A sum of squares for eight Majorana fermions with eight couplings

The γᵢ are Hermitian, with γᵢγⱼ + γⱼγᵢ = 2δᵢⱼ, and act on 16 states, of both fermion parities. A string is a Hermitian product such as iγ₁γ₂, and squares to 1. Enclose the lowest eigenvalue E₀ of
  (a) H = 2iγ₁γ₇ + 2γ₁γ₂γ₃γ₅ + γ₁γ₃γ₄γ₅ − γ₁γ₃γ₇γ₈ + 2γ₂γ₃γ₅γ₈ − 2γ₃γ₄γ₆γ₇ + γ₃γ₅γ₆γ₇ − γ₃γ₅γ₆γ₈
  (b) H = −3iγ₁γ₇ + 4γ₁γ₂γ₃γ₅ − 4γ₁γ₃γ₄γ₅ − γ₁γ₃γ₇γ₈ − γ₂γ₃γ₅γ₈ + 4γ₃γ₄γ₆γ₇ − γ₃γ₅γ₆γ₇ − 3γ₃γ₅γ₆γ₈

Bounds are rounded outwards (lower ones down, upper ones up). Unless stated otherwise, percentages come from the rounded numbers as printed.

(a) Giving each term its own lowest eigenvalue, E₀ ≥ −12. The aim is to write the energy as a constant plus squares A†A, whose means cannot be negative. Take
  A₁ = 2γ₁γ₃γ₇γ₈ − 3γ₃γ₅γ₆γ₈ + 2γ₇γ₈
    A₁†A₁ = 17 − 12γ₁γ₅γ₆γ₇ + 12γ₃γ₅γ₆γ₇
  A₂ = 2 + 5γ₁γ₂γ₃γ₅ − γ₂γ₄ − 2γ₁γ₈ − 2iγ₂γ₃γ₅γ₇ − 2γ₁γ₂γ₄γ₅γ₆γ₇
    A₂†A₂ = 42 + 20γ₁γ₂γ₃γ₅ + 10γ₁γ₃γ₄γ₅ + 20γ₂γ₃γ₅γ₈ + 20iγ₁γ₇ − 20γ₃γ₄γ₆γ₇ − 4γ₁γ₂γ₄γ₈ + 4γ₁γ₅γ₆γ₇ − 8iγ₁γ₂γ₃γ₅γ₇γ₈
  A₃ = 4iγ₁γ₇ + 2γ₁γ₃γ₄γ₅ − 8γ₂γ₃γ₅γ₈ + 5γ₂γ₆ + 3γ₂γ₆γ₇γ₈
    A₃†A₃ = 118 + 64iγ₁γ₂γ₃γ₅γ₇γ₈ + 32γ₁γ₂γ₄γ₈ − 12γ₁γ₂γ₃γ₄γ₅γ₆γ₇γ₈ − 80γ₃γ₅γ₆γ₈ + 48γ₃γ₅γ₆γ₇
Let W = 8A₁†A₁ + 24A₂†A₂ + 3A₃†A₃, and compare it with the energy term by term:
operator | coefficient in W | in 240H
iγ₁γ₇ | 24·20 = 480 | 480
γ₁γ₂γ₃γ₅ | 24·20 = 480 | 480
γ₁γ₃γ₄γ₅ | 24·10 = 240 | 240
γ₁γ₃γ₇γ₈ | 0 | −240
γ₂γ₃γ₅γ₈ | 24·20 = 480 | 480
γ₃γ₄γ₆γ₇ | 24·(−20) = −480 | −480
γ₃γ₅γ₆γ₇ | 8·12 + 3·48 = 240 | 240
γ₃γ₅γ₆γ₈ | 3·(−80) = −240 | −240
γ₁γ₅γ₆γ₇ | 8·(−12) + 24·4 = 0 | 0
γ₁γ₂γ₄γ₈ | 24·(−4) + 3·32 = 0 | 0
iγ₁γ₂γ₃γ₅γ₇γ₈ | 24·(−8) + 3·64 = 0 | 0
γ₁γ₂γ₃γ₄γ₅γ₆γ₇γ₈ | 3·(−12) = −36 | 0
1 | 8·17 + 24·42 + 3·118 = 1498 | 0
So 240H = W − 1498 − 240γ₁γ₃γ₇γ₈ + 36γ₁γ₂γ₃γ₄γ₅γ₆γ₇γ₈. As ⟨W⟩ ≥ 0 and no string's mean exceeds 1 in size, E₀ ≥ (−1498 − 240 − 36)/240 = −887/120 ≥ −7.3917.

For an upper bound, start from the state with γ₁γ₃γ₄γ₅ = γ₃γ₅γ₆γ₇ = γ₂γ₃γ₅γ₈ = −1, γ₁γ₃γ₇γ₈ = 1. With c = cos θ and s = sin θ, U = exp(iθG/2) has U†PU = cP + i·sPG if P anticommutes with G. Apply U in turn for
  G = iγ₂γ₆, c₁ = 21/29, s₁ = −20/29
  G = γ₃γ₄γ₅γ₇, c₂ = 4/5, s₂ = 3/5
  G = iγ₂γ₄, c₃ = 12/13, s₃ = 5/13
Only products of the fixed strings have nonzero means in the starting state, so ⟨iγ₁γ₇⟩ = −s₂ = −3/5, ⟨γ₁γ₂γ₃γ₅⟩ = −c₂s₃ = −4/13, ⟨γ₁γ₃γ₄γ₅⟩ = −c₂c₃ = −48/65, ⟨γ₁γ₃γ₇γ₈⟩ = 1, ⟨γ₂γ₃γ₅γ₈⟩ = −c₁c₃ = −252/377, ⟨γ₃γ₄γ₆γ₇⟩ = −s₁c₂c₃ = 192/377, ⟨γ₃γ₅γ₆γ₇⟩ = −c₁c₂ = −84/145, ⟨γ₃γ₅γ₆γ₈⟩ = −s₁ = 20/29. This gives ⟨H⟩ = 2·(−3/5) + 2·(−4/13) − 48/65 − 1 + 2·(−252/377) − 2·(192/377) − 84/145 − 20/29 ≤ −7.1782.

Hence −7.3917 ≤ E₀ ≤ −7.1782, a gap of 3.0% of the trial energy's depth below the spectrum's mean (at 0). Numerically (uncertified) E₀ ≈ −7.2784, so the lower bound has 53% of the slack. Of the unrounded lower bound's slack in the ground state, in shares rounded to add up, the squares in turn hold 57%, 37%, 6%, and the leftover terms 0%.

(b) Term by term, E₀ ≥ −21. Take
  A₁ = 10γ₁γ₂γ₃γ₅ + γ₃γ₅γ₆γ₇ + 3γ₁γ₈ + 9γ₁γ₂γ₆γ₈
    A₁†A₁ = 191 − 20γ₁γ₂γ₆γ₇ − 60γ₂γ₃γ₅γ₈ − 180γ₃γ₅γ₆γ₈
  A₂ = 9 − 3iγ₁γ₇ + 3γ₁γ₂γ₃γ₅ + 8γ₃γ₄γ₆γ₇ − 2γ₃γ₅γ₆γ₇
    A₂² = 167 − 54iγ₁γ₇ + 54γ₁γ₂γ₃γ₅ + 144γ₃γ₄γ₆γ₇ − 36γ₃γ₅γ₆γ₇ + 12γ₁γ₂γ₆γ₇
  A₃ = 9γ₁ − 3iγ₇ + 5γ₂γ₃γ₅ − 8γ₃γ₄γ₅
    A₃†A₃ = 179 − 54iγ₁γ₇ + 90γ₁γ₂γ₃γ₅ − 144γ₁γ₃γ₄γ₅
Let W = 3A₁†A₁ + 5A₂² + 5A₃†A₃:
operator | in W | in 180H
iγ₁γ₇ | 5·(−54) + 5·(−54) = −540 | −540
γ₁γ₂γ₃γ₅ | 5·54 + 5·90 = 720 | 720
γ₁γ₃γ₄γ₅ | 5·(−144) = −720 | −720
γ₁γ₃γ₇γ₈ | 0 | −180
γ₂γ₃γ₅γ₈ | 3·(−60) = −180 | −180
γ₃γ₄γ₆γ₇ | 5·144 = 720 | 720
γ₃γ₅γ₆γ₇ | 5·(−36) = −180 | −180
γ₃γ₅γ₆γ₈ | 3·(−180) = −540 | −540
γ₁γ₂γ₆γ₇ | 3·(−20) + 5·12 = 0 | 0
1 | 3·191 + 5·167 + 5·179 = 2303 | 0
So 180H = W − 2303 − 180γ₁γ₃γ₇γ₈. Thus E₀ ≥ (−2303 − 180)/180 = −2483/180 ≥ −13.7945.

For an upper bound, start from the uniform mixture with γ₁γ₃γ₄γ₅ = γ₃γ₅γ₆γ₈ = 1, γ₃γ₄γ₆γ₇ = −1. Apply U in turn for
  G = iγ₂γ₄, c₁ = 15/17, s₁ = −8/17
  G = γ₁γ₃γ₄γ₆, c₂ = 12/13, s₂ = 5/13
Then ⟨iγ₁γ₇⟩ = c₁s₂ = 75/221, ⟨γ₁γ₂γ₃γ₅⟩ = s₁ = −8/17, ⟨γ₁γ₃γ₄γ₅⟩ = c₁c₂ = 180/221, ⟨γ₁γ₃γ₇γ₈⟩ = ⟨γ₃γ₅γ₆γ₈⟩ = 1, ⟨γ₂γ₃γ₅γ₈⟩ = ⟨γ₃γ₅γ₆γ₇⟩ = 0, ⟨γ₃γ₄γ₆γ₇⟩ = −c₁c₂ = −180/221. This gives ⟨H⟩ = −3·(75/221) + 4·(−8/17) − 4·(180/221) − 1 + 4·(−180/221) − 3 = −2965/221 ≤ −13.4162.

Hence −13.7945 ≤ E₀ ≤ −13.4162, a gap of 2.8% of the trial energy's depth below the spectrum's mean (at 0). Numerically E₀ ≈ −13.6963, so the upper bound has 74% of the slack. The squares hold 12%, 41%, 47%, and the leftover terms 0%.